Lower bounds from spin-reflection positivity for a C₁₂H₁₂ non-Kekulé diradical with one square in the Hubbard model

The molecule is C₁₂H₁₂, with the SMILES [CH2]C=CC1=CC(C(=C)C([CH2])=C)=C1. Its 12 carbons, numbered in that order, have one π orbital each, and the 12 bonds are 1–2–…–8, 9–10, 4–12, 6–12, 7–9 and 9–11. The Hamiltonian is H = −t Σ hᵢⱼ + U Σ nᵢ↑nᵢ↓, where hᵢⱼ = Σσ (c†ᵢσ cⱼσ + h.c.) hops along a bond. Here t = 1 and U = 2, so energies are in units of t.

E(M) is the lowest energy of this finite lattice model with 12 π electrons and Sᶻ = M, that is, with total spin at least M. We certify these energies and the spin gap.

Bounds are rounded outwards (lower ones down, upper ones up), unless marked ≈. Differences and percentages come from the printed numbers.

Atoms 1, 3, 5, 7, 10, 11 and 12 form one sublattice, against five in the other, and we start from half the difference, M = 1. Exchange particles and holes for the down spins, with a sign on one sublattice. A state becomes a 792×792 matrix W, indexed by the occupations a of seven up electrons and b of seven down holes. H acts as L(W) = TW + WT + D∘W, where T is the spinless hopping, ∘ multiplies entries, and D(a, b) = 14 − 2a·b. The cross term is minus a Gram matrix.

Replacing a Hermitian W by |W| can't raise that term and changes no other, so some lowest state has W₀ ⪰ 0 (Lieb). If W ≻ 0 and L(W) ⪰ eW, then E(1) tr(W₀W) = tr(W₀L(W)) ≥ e tr(W₀W). This matrix form of Barta's bound needs only 792×792 factorizations for 627,264 amplitudes. The Hückel levels are ±2.363, ±1.868, ±1.414, ±0.894, ±0.358 and 0 (twice). W = 1 has L(W) = 2T, so the lowest seven give e ≈ 2×(−6.897) = −13.794. The best determinant found gives −8.60506 and a converged Lanczos vector −9.24589. Errors below are measured from the latter, as shares of the correlation energy between the two, 0.64083.

The matrix exp(−βT) is a projected spin-density-wave state, and multiplying its entries by exp(−gD), a Gutzwiller factor, keeps it positive. With tr W² = 1 and δ = 10⁻⁷ added to the diagonal, the largest e and the Rayleigh quotient bracket E(1) (a dash is below −100):

β | g = 0 | g = 0.05 | g = 0.1 | g = 0.2 | g = 0.3
0.3 | [−11.1, −5.8] | [−11.3, −5.4] | [−11.4, −5.0] | [−11.7, −4.3] | [−12.0, −3.7]
0.5 | [−10.20, −7.5] | [−10.4, −7.2] | [−10.6, −6.9] | [−10.9, −6.2] | [−11.3, −5.5]
0.7 | [−24, −8.25] | [−10.6, −8.1] | [−10.00, −8.0] | [−10.4, −7.4] | [−10.8, −6.7]
1.5 | [–, −8.54] | [−43, −8.78] | [−18.2, −8.92] | [−9.70, −8.90] | [−9.99, −8.53]
3 | [–, −8.37] | [−60, −8.70] | [−30, −8.93] | [−17.5, −9.09] | [−14.6, −8.88]
10 | [–, −8.29] | [–, −8.64] | [−79, −8.88] | [−53, −9.08] | [−64, −8.91]

The best lower bound here, at β = 1.5 and g = 0.2, errs by 71%, and the best upper bound, at β = 3 and g = 0.2, by 24%. The latter state's own lower bound is worse than that of W = 1. Lanczos vectors grown from W = 1 needn't be positive, so δ is tuned for their lower bounds.

steps | least eigenvalue of W | δ | E(1) ≥ | error | E(1) ≤ | error
4 | −0.03 | 0.1 | −11.32 | 324% | −7.480 | 276%
8 | −0.009 | 0.1 | −10.03 | 122% | −8.931 | 49%
12 | −0.01 | 0.1 | −11.28 | 317% | −9.149 | 15%
16 | −0.01 | 0.3 | −12.13 | 450% | −9.228 | 2.8%
24 | −5×10⁻⁴ | 0.003 | −10.77 | 238% | −9.24579 | 0.016%
32 | −4×10⁻⁶ | 10⁻⁴ | −9.53 | 44% | −9.24588 | 0.0016%

After 97 Lanczos steps, W's eigenvalues begin 0.884, 0.252, 0.182, 0.161 and 0.143, and 12 of the 792 are below 10⁻⁷. With δ = 10⁻⁹ it proves −9.24590 ≤ E(1) ≤ −9.24589, in 7.9 s. Other sectors go the same way.

M | size of W | free electrons | E(M) ≥ | E(M) ≤ | E(M) − E(M − 1)
0 | 924 | −13.794 | −9.2459 | −9.2458 | –
1 | 792 | −13.794 | −9.2459 | −9.2458 | [−0.0001, 0.0001]
2 | 495 | −13.078 | −8.7757 | −8.7756 | [0.4701, 0.4703]
3 | 220 | −11.290 | −7.6278 | −7.6277 | [1.1478, 1.1480]
4 | 66 | −8.462 | −5.7560 | −5.7559 | [1.8717, 1.8719]
5 | 12 | −4.726 | −3.2095 | −3.2094 | [2.5464, 2.5466]
6 | 1 | 0.000 | 0.0000 | 0.0000 | [3.2094, 3.2095]

So E(1) belongs to a triplet, no state lies more than 0.0001 below it, and the lowest state of higher spin is 0.4701 to 0.4703 above it, against 0.716 for free electrons.